Lattice gas on the hyperkagome lattice, with V₁, V₂, V₂′, W₁ and W₂

The infinite hyperkagome lattice has sites (1,−1,−1), (2,0,−1), (−1,1,−1), (1,0,0), (0,1,0), (−1,2,0), (−1,−1,1), (0,0,1), (2,2,1), (0,−1,2), (2,1,2), (1,2,2), repeated with periods (4,0,0), (0,4,0) and (0,0,4), with metric R² = x² + y² + z². Each site has an occupation n = 0 or 1, and H = Σ V nᵢnⱼ + Σ W nᵢnⱼnₖ, counting each pair once, with couplings labelled by symmetry class. W₁ acts on every image of the equilateral triangle (1,0,0), (0,1,0), (0,0,1) (2/3 per site). W₂ acts on every image of the triangle (2,0,−1), (1,0,0), (0,1,0) (2 per site).

class | R² | example | pairs per site
1 | 2 | (1,0,0) to (0,1,0) | 2
2 | 6 | (2,0,−1) to (0,1,0) | 2
2′ | 6 | (1,0,0) to (−1,−1,1) | 1

Bound the least energy per site E₀ at each density θ from 0 to 1, for (V₁, V₂, V₂′, W₁, W₂) = (3, −1, 1, −1, 1), (6, 1, 2, −1, −1), (10, 2, 9, 4, 1) and (4, 1, 1, 1, −1).

With spatial averages θ = ⟨n⟩, P = ⟨nᵢnⱼ⟩ and T = ⟨nᵢnⱼnₖ⟩, the energy per site is E = 2V₁P₁ + 2V₂P₂ + V₂′P₂′ + (2/3)W₁T₁ + 2W₂T₂. An inequality that holds in every state of a small cluster can be averaged over all the cluster's symmetry images. That makes it a linear constraint on these moments in any configuration, periodic or not. Below, a, b, c, … are the values on a cluster's sites, in order, and brackets give the classes of their pairs. Coexisting domains of two structures attain the chord between their points (θ, E). Kanamori's method proves a chord to be E₀ by writing E minus the chord as a sum of nonnegative terms.

For (3, −1, 1, −1, 1), E = 6P₁ − 2P₂ + P₂′ − (2/3)T₁ + 2T₂. A search of periodic cells suggests these structures, with moments (θ, P₁, P₂, P₂′, T₁, T₂):
I: the empty lattice; (0, 0, 0, 0, 0, 0); E = 0
II: particles only where 2x + z ≡ 0, 3 mod 4 (12-site cell, space group P4₁2₁2); (1/3, 0, 1/3, 0, 0, 0); E = −2/3
III: vacancies only where x + 2y ≡ 0, 3 mod 4 (12-site cell, space group P4₁2₁2); (2/3, 1/3, 2/3, 1/3, 0, 1/3); E = 5/3
IV: the full lattice; (1, 1, 1, 1, 1, 1); E = 19/3

On the equilateral triangle a (1,0,0), b (0,1,0), c (0,0,1) [all pairs in class 1; abc in T₁], ⟨ab(1−c) + ac(1−b) + bc(1−a)⟩ = 3P₁ − 3T₁, so L₁ = P₁ − T₁ ≥ 0.
On the triangle a (2,0,−1), b (1,0,0), c (0,1,0) [ab in class 1; ac in 2; abc in T₂], L₂ = ⟨a(1−b)(1−c)⟩ = θ − P₁ − P₂ + T₂ ≥ 0.
Chord I–II is exact, as E + 2θ = (2/3)L₁ + 2L₂ + (22/3)P₁ + P₂′ ≥ 0.
On (1,−1,−1), (1,0,0), (0,1,0) [ab, bc in 1; ac in 2′], the integer N = a+b+c has ⟨N⟩ = 3θ and ⟨N²⟩ = 3θ + 4P₁ + 2P₂′, so (N−1)(N−2) ≥ 0 gives L₃ = 1 − 3θ + 2P₁ + P₂′ ≥ 0.
On the sites of L₁, L₄ = ⟨(1−a)(1−b)(1−c)⟩ = 1 − 3θ + 3P₁ − T₁ ≥ 0.
Chord II–III is exact, as E − (7θ − 3) = 2L₂ + L₃ + 2L₄ + (4/3)T₁ ≥ 0.
On (1,0,0), (−1,−1,1) [in class 2′], L₅ = ⟨(1−a)(1−b)⟩ = 1 − 2θ + P₂′ ≥ 0.
On (1,0,0), (0,1,0) [in class 1], L₆ = ⟨(1−a)(1−b)⟩ = 1 − 2θ + P₁ ≥ 0.
Chord III–IV is exact, as E − (14θ − 23/3) = 2L₂ + (2/3)L₄ + L₅ + 6L₆ ≥ 0.

So at chemical potential μ the ground state has θ = 1/3 for −2 < μ < 7 and θ = 2/3 for 7 < μ < 14. A linear program at fixed θ also bounds E₀, starting from the range that the one-site moment leaves each term alone (Fréchet's inequalities). The table gives its bound at the θ of II and III as larger clusters are admitted, and the worst gap there, relative to the 103/81 by which II beats a random arrangement with the same θ, which has E = 49/81.

θ | 1/3 | 2/3 | gap
each term alone (Fréchet) | −8/9 | 5/9 | 87%
plus L on ≤ 3 sites | −2/3 | 5/3 | 0

For (6, 1, 2, −1, −1), E = 12P₁ + 2P₂ + 2P₂′ − (2/3)T₁ − 2T₂. The candidates are:
I: θ = 0, E = 0
V: particles only where x + y − z ≡ 3 mod 4 (12-site cell, space group R32); (1/4, 0, 0, 0, 0, 0); E = 0
II: θ = 1/3, E = 2/3
VI: particles only where z ≡ 0 mod 2 (12-site cell, space group C222₁); (1/2, 1/6, 1/6, 1/6, 0, 0); E = 8/3
III: θ = 2/3, E = 16/3
IV: θ = 1, E = 40/3

On (2,0,−1), (1,0,0), (0,1,0) [ac in class 2; abc in T₂], L₇ = ⟨ac(1−b)⟩ = P₂ − T₂ ≥ 0.
Chord I–V is exact, as E = (2/3)L₁ + 2L₇ + (34/3)P₁ + 2P₂′ ≥ 0.
On the tetrahedron a (1,0,0), b (0,1,0), c (−1,−1,1), d (0,0,1) [ab, ad, bd, cd in 1; bc in 2; ac in 2′; abd in T₁; bcd in T₂], L₈ = ⟨abc + acd(1−b) + (1−a)(1−b)(1−c)(1−d)⟩ = 1 − 4θ + 4P₁ + P₂ + P₂′ − T₁ − T₂ ≥ 0.
Chord V–II is exact, as E − (8θ − 2) = 2L₈ + 4P₁ + (4/3)T₁ ≥ 0.
Chord II–VI is exact, as E − (12θ − 10/3) = (4/3)L₄ + 2L₈ + (8/3)T₁ ≥ 0.
On (2,0,−1), (1,0,0), (0,1,0) [ab, bc in 1; ac in 2; abc in T₂], L₉ = ⟨(1−a)(1−b)(1−c)⟩ = 1 − 3θ + 2P₁ + P₂ − T₂ ≥ 0.
Chord VI–III is exact, as E − (16θ − 16/3) = 2L₃ + (4/3)L₄ + 2L₉ + (2/3)T₁ ≥ 0.
Chord III–IV is exact, as E − (24θ − 32/3) = (2/3)L₄ + 2L₅ + 6L₆ + 2L₉ ≥ 0.
So θ = 1/4 for 0 < μ < 8, θ = 1/3 for 8 < μ < 12, θ = 1/2 for 12 < μ < 16 and θ = 2/3 for 16 < μ < 24. At θ = 1/3 the linear program's bound, with Fréchet's inequalities always kept, drops from 2/3 to 0 without L₈. No other single L matters there.

For (10, 2, 9, 4, 1), E = 20P₁ + 4P₂ + 9P₂′ + (8/3)T₁ + 2T₂. The candidates are:
I: θ = 0, E = 0
V: θ = 1/4, E = 0
II: θ = 1/3, E = 4/3
VII: particles only at (2,1,−6), (1,2,−2), (2,0,−1), (1,3,−1), (3,−2,0), (1,0,0), (3,6,0), (0,0,1), (2,2,1), (3,3,1), (0,4,1), (3,7,1), (1,−6,2), (0,−5,2), (1,−1,3), (3,1,3), (1,0,4), (2,1,6), (3,1,7), (0,1,8), with periods (4,0,0), (0,4,4), (0,8,−8) (48-site cell, space group P2₁2₁2₁); (5/12, 1/8, 1/6, 0, 0, 0); E = 19/6
VI: θ = 1/2, E = 11/2
III: θ = 2/3, E = 13
VIII: vacancies only where x − y − z ≡ 1 mod 4 (12-site cell, space group R32); (3/4, 1/2, 1/2, 1/2, 1/4, 1/4); E = 53/3
IV: θ = 1, E = 113/3

Chord I–V is exact, as E = 20P₁ + 4P₂ + 9P₂′ + (8/3)T₁ + 2T₂ ≥ 0.
Chord V–II is exact, as E − (16θ − 4) = 4L₈ + 4P₁ + 5P₂′ + (20/3)T₁ + 6T₂ ≥ 0.
Chord II–VII is exact, as E − (22θ − 6) = 2L₃ + 4L₈ + 3P₂′ + (20/3)T₁ + 6T₂ ≥ 0.
On the tetrahedron a (1,0,0), b (0,1,0), c (−1,−1,1), d (0,0,1) [bd in 1; ac in 2′; abd in T₁; bcd in T₂], L₁₀ = ⟨abcd + (1−a)(1−c)(1−d) + d(1−a)(1−b)(1−c)⟩ = 1 − 2θ − P₁ + P₂′ + T₁ + T₂ ≥ 0.
Chord VII–VI is not proved: E − (28θ − 60/7) = (20/7)L₃ + 4L₈ + (12/7)L₁₀ + (3/7)P₂′ + (104/21)T₁ + (30/7)T₂ ≥ 0 falls 1/14 short, at moments (3/7, 1/7, 1/7, 0, 0, 0) for which no structure was found.
Chord VI–III is exact, as E − (45θ − 17) = 3L₃ + 4L₄ + 4L₉ + 6L₁₀ + (2/3)T₁ ≥ 0.
Chord III–VIII is exact, as E − (56θ − 73/3) = (10/3)L₄ + 3L₅ + 8L₆ + 4L₉ + 6L₁₀ ≥ 0.
On (2,0,−1), (1,0,0), (0,1,0) [ab, bc in class 1; abc in T₂], L₁₁ = ⟨b(1−a)(1−c)⟩ = θ − 2P₁ + T₂ ≥ 0.
On the sites of L₁, ⟨a(1−b)(1−c) + b(1−a)(1−c) + c(1−a)(1−b)⟩ = 3θ − 6P₁ + 3T₁, so L₁₂ = θ − 2P₁ + T₁ ≥ 0.
Chord VIII–IV is exact, as E − (80θ − 127/3) = 9L₅ + (88/3)L₆ + 4L₉ + 6L₁₁ + (8/3)L₁₂ ≥ 0.
So θ = 1/4 for 0 < μ < 16, θ = 1/3 for 16 < μ < 22, θ = 2/3 for 45 < μ < 56 and θ = 3/4 for 56 < μ < 80. This leaves out the structures next to an unproved chord. At θ = 1/2 the linear program's bound drops from 11/2 to 5 without L₁₀. No other single L matters there.

For (4, 1, 1, 1, −1), E = 8P₁ + 2P₂ + P₂′ + (2/3)T₁ − 2T₂. The candidates are:
I: θ = 0, E = 0
V: θ = 1/4, E = 0
IX: particles only at (1,2,−6), (1,0,−4), (0,−1,−2), (−3,2,−2), (1,2,−2), (2,0,−1), (−1,1,−1), (−5,−2,0), (−1,−2,0), (−3,0,0), (−5,2,0), (3,2,0), (1,4,0), (2,−2,1), (0,0,1), (4,0,1), (6,2,1), (−1,3,1), (−2,1,2), (1,2,2), (4,3,2), (1,−1,3), (6,0,3), (3,1,3), (2,4,3), (0,1,4), (4,0,5), (2,2,5), (2,0,7), (0,0,9), with periods (4,4,−4), (−4,4,4), (8,4,8) (96-site cell, space group C2); (5/16, 0, 5/96, 19/96, 0, 0); E = 29/96
X: particles only where 2x + 3y + z ≡ 0, 1, 6 mod 8 (24-site cell, space group P222₁); (1/3, 0, 1/12, 1/4, 0, 0); E = 5/12
XI: particles only at (1,2,−6), (1,−1,−5), (0,1,−4), (2,2,−3), (0,−1,−2), (−2,1,−2), (2,0,−1), (1,3,−1), (3,−2,0), (−3,0,0), (5,0,0), (0,1,0), (−5,2,0), (3,2,0), (−5,−1,1), (3,−1,1), (0,0,1), (−2,2,1), (7,3,1), (0,4,1), (1,−2,2), (2,1,2), (6,1,2), (1,2,2), (4,3,2), (−2,0,3), (−5,1,3), (3,5,3), (1,0,4), (4,1,4), (2,2,5), (2,0,7), (1,3,7), (0,0,9), with periods (4,4,−4), (−4,4,4), (8,4,8) (96-site cell, space group C2); (17/48, 1/48, 7/96, 25/96, 0, 0); E = 55/96
XII: particles only at (1,2,−2), (0,3,−2), (3,1,−1), (−1,−2,0), (0,1,0), (3,2,0), (1,4,0), (−1,3,1), (0,−1,2), (−2,1,2), (1,2,2), (1,−1,3), (3,1,3), (1,3,3), (0,1,4), with periods (4,0,4), (0,4,4), (4,4,−4) (36-site cell, space group P3₁21); (5/12, 1/12, 1/12, 1/4, 0, 0); E = 13/12
VI: θ = 1/2, E = 11/6
III: θ = 2/3, E = 11/3
IV: θ = 1, E = 29/3

Chord I–V is exact, as E = 2L₇ + 8P₁ + P₂′ + (2/3)T₁ ≥ 0.
On a (2,0,−1), b (3,1,−1), c (1,0,0), d (0,1,0), e (−1,2,0), f (3,2,0), g (0,0,1), k (2,2,1), l (−1,3,1), m (0,−1,2), o (2,1,2), p (1,2,2), r (0,3,2), s (1,−1,3), t (2,0,3), add these lines, whose means follow the arrows:
  −(a + e + f + m + r + t) − 2(b + l + s) − 4(c + d + g + k + o + p) → −36θ
  3(ac + cd + cg + de + dg + fk + gm + ko + kp + op + ot + pr) + ab + bf + el + lr + ms + st → 42P₁
  2(ad + bc + bk + cm + dl + eg + fo + gs + kr + lp + os + pt) → 24P₂
  −2(af + er + mt) → −6P₂′
  −3(cdg + kop) → −6T₁
  −2(abc + acd + bfk + cgm + deg + del + fko + gms + kpr + lpr + opt + ost) → −24T₂
Over 2¹⁵ states the least sum is −12, so L₁₃ = 2 − 6θ + 7P₁ + 4P₂ − P₂′ − T₁ − 4T₂ ≥ 0.
Chord V–IX is not proved: E − ((29/6)θ − 5/4) = (7/12)L₇ + (13/12)L₈ + (1/12)L₁₃ + (37/12)P₁ + (11/6)T₁ ≥ 0 falls 1/24 short, at moments (3/10, 0, 0, 1/5, 0, 0) for which no structure was found.
Chord IX–X is not proved: E − ((11/2)θ − 29/20) = (1/4)L₇ + (23/20)L₈ + (3/20)L₁₃ + (47/20)P₁ + (59/30)T₁ ≥ 0 falls 1/30 short.
Chord X–XI is not proved: E − ((15/2)θ − 21/10) = (1/2)L₄ + (6/5)L₈ + (1/5)L₁₃ + (3/10)P₁ + (77/30)T₁ ≥ 0 falls 1/60 short, at moments (1/3, 0, 1/15, 4/15, 0, 0) for which no structure was found.
On a cluster of 13 sites, optimized weights (not listed), checked on all 2¹³ states, give L₁₄ = 33 − 108θ + 108P₁ + 33P₂ + 3P₂′ − 18T₁ − 37T₂ ≥ 0.
Chord XI–XII is not proved: E − ((49/6)θ − 7/3) = (1/3)L₄ + (11/12)L₈ + (1/6)L₉ + (1/36)L₁₄ + (29/12)T₁ + (1/9)T₂ ≥ 0 falls 1/72 short, at moments (2/5, 1/15, 1/15, 4/15, 0, 0) for which no structure was found.
Chord XII–VI is exact, as E − (9θ − 8/3) = (2/3)L₄ + L₈ + L₉ + (7/3)T₁ ≥ 0.
Chord VI–III is exact, as E − (11θ − 11/3) = L₃ + (2/3)L₄ + 2L₉ + (4/3)T₁ ≥ 0.
Chord III–IV is exact, as E − (18θ − 25/3) = L₅ + (16/3)L₆ + 2L₉ + (2/3)L₁₂ ≥ 0.
So θ = 1/2 for 9 < μ < 11 and θ = 2/3 for 11 < μ < 18. This leaves out the structures next to an unproved chord. At θ = 2/3 the linear program's bound drops from 11/3 to 317/99 without L₉. No other single L matters there.

The searches whose results were kept took 2 s.